Local energies of the spin-(½, 1, 1) Heisenberg trimerized chain

Each cell n ∈ ℤ has spins aₙ, bₙ and cₙ of lengths ½, 1 and 1 (ħ = 1), and

H = Σₙ [aₙ·bₙ + bₙ·cₙ + 0.5 cₙ·aₙ₊₁].

Bound the ground-state energy per cell, e, by Barta's inequality with Jastrow functions.

Bounds are rounded outwards (lower ones down, upper ones and ⟨H⟩ up), but a fraction's decimal after ≈ is rounded to the nearest. Gaps come from the printed bounds.

Turning a₁, c₁, b₂, a₃, c₃, b₄, … by π about z leaves no positive off-diagonal element. The ground state is then nonnegative, so for any ψ > 0, e is an average of the local energy Hψ/ψ per cell over configurations, and at least its minimum. For spins of length s and z component m, put ψ = φ Π √binomial(2s, s + m). A step from m to m ± 1 then contributes s ∓ m in place of a square root. A pattern lists the sites in the order a₁, b₁, c₁, a₂, … and repeats. In patterns, +, 0 and − are m = 1, 0 and −1.

For φ = 1 the local energy is 1.75 on ↑++, −0.75 on ↑+0, −3.25 on ↑+−, −1.25 on ↑0+, −4.25 on ↑−+ and −5.25 on ↑−+↓+−, and a search of all patterns finds nothing lower than −5.25.

For φ = Πₙ u^((bᶻₙ)²) v^((cᶻₙ)²), lowering aᶻₙ and raising bᶻₙ multiplies φ by u^(2bᶻₙ + 1); lowering bᶻₙ and raising cᶻₙ, by u^(−2bᶻₙ + 1) v^(2cᶻₙ + 1); lowering cᶻₙ and raising aᶻₙ₊₁, by v^(−2cᶻₙ + 1) (with the values before the move).

pattern | local energy | at u = 3/2, v = 3/2
↑++ | 1.75 | 1.7500
↑+0 | 0.5 − u⁻¹v − 0.25v | −0.8750
↑+− | −0.75 − 2u⁻¹v⁻¹ − 0.5v⁻¹ | −1.9722
↑0+ | 0.25 − uv⁻¹ − 0.5u | −1.5000
↑00 | −0.25v − 0.5u − uv | −3.3750
↑−+ | −1.25 − 2u⁻¹v⁻¹ − u⁻¹ | −2.8056
↑−+↓+− | −1.75 − 2u⁻¹v⁻¹ − u⁻¹ − 0.5v⁻¹ | −3.6389

Each piece of the local energy depends on at most two consecutive spins, so a configuration is a path through overlapping words, and the lowest is a cycle. The table shows a few, including the lowest from a search of them all, the pattern ↑−+↓+−, so e ≥ −131/36 ≈ −3.6389.

For φ = Πₙ u^(2 aᶻₙbᶻₙ) v^((bᶻₙ)²) w^(bᶻₙcᶻₙ) t^(2 cᶻₙaᶻₙ₊₁), lowering aᶻₙ and raising bᶻₙ multiplies φ by u^(−2bᶻₙ − 1) v^(2bᶻₙ + 1) w^(cᶻₙ) t^(−2cᶻₙ₋₁); lowering bᶻₙ and raising cᶻₙ, by u^(−2aᶻₙ) v^(−2bᶻₙ + 1) w^(bᶻₙ − cᶻₙ − 1) t^(2aᶻₙ₊₁); lowering cᶻₙ and raising aᶻₙ₊₁, by u^(2bᶻₙ₊₁) w^(−bᶻₙ) t^(2cᶻₙ − 1).

pattern | local energy | at u = 3/4, v = 8/9, w = 1/2, t = 6/7
↑++ | 1.75 | 1.7500
↑+0 | 0.5 − 0.25u⁻²wt⁻¹ − u⁻¹v⁻¹t | −1.0450
↑+− | −0.75 − 0.5u⁻²wt − 2u⁻¹v⁻¹wt | −2.4167
↑0+ | 0.25 − 0.5u⁻¹vwt⁻² − uvt⁻¹ | −0.9311
↑−+ | −1.25 − uv⁻¹wt⁻² − 2uv⁻¹wt⁻¹ | −2.8086
↑00↓00 | −0.5(u⁻¹vw⁻¹t⁻¹ + u⁻¹v + uvw⁻¹t) − 0.25t⁻¹ | −2.8384
↑−+↓+− | −1.75 − 2uv⁻¹wt − uv⁻¹wt² − 0.5u²wt | −2.9037

With words of four spins, the search finds no cycle below the pattern ↑−+↓+−, so e ≥ −4553/1568 ≈ −2.9037.

A matrix-product state of bond dimension 32 gives e ≤ −2.696. Each row below optimizes one factor for every product of z components of its type and of even degree. Distances count places in the order above. The factors printed above were simplified, so a row of the same type can do better. A gap is the distance to −2.696 as a fraction of |e| ≈ 2.696.

products | factors | e ≥ | gap | some lowest patterns | ⟨H⟩ in ψ | time
one site | 2 | −3.550 | 32% | ↓00, ↑−+↓+− | −1.504 | 0.01 s
pairs, distance ≤ 1 | 5 | −2.870 | 6.5% | ↑00↓00, ↑−+↓+−, ↑+−↓++↓−+↑−− | −2.445 | 0.02 s
pairs, distance ≤ 2 | 8 | −2.858 | 6.0% | ↑00↓+−, ↑00↓00, ↑−+↓+− | −2.416 | 0.06 s
pairs, distance ≤ 3 | 11 | −2.803 | 4.0% | ↑+0↓−0, ↑+−↑−0, ↑00↓+− | −2.538 | 0.1 s
pairs, distance ≤ 4 | 14 | −2.803 | 4.0% | ↑+0↓−0, ↑+−↑−0, ↑00↓+− | not computed | 0.8 s
degree ≤ 4, distance ≤ 1 | 6 | −2.860 | 6.1% | ↑00↓00, ↑−+↓+−, ↑+−↓+0↓−+↑−0 | −2.346 | 0.05 s
degree ≤ 4, distance ≤ 2 | 16 | −2.838 | 5.3% | ↑+0↓−0, ↑00↓+−, ↑00↓00 | −2.563 | 0.1 s

So local energies and that state give −2.803 ≤ e ≤ −2.696. The lower bound comes from the optimized factors of the row “pairs, distance ≤ 3”, by a separate certificate that is not printed. For comparison, locally translation-invariant density matrices on eight spins give e ≥ −2.728 (2 s), a gap of 0.032, which is 3.3 times narrower than the 0.107 of local energies. Altogether, with those density matrices, −2.728 ≤ e ≤ −2.696.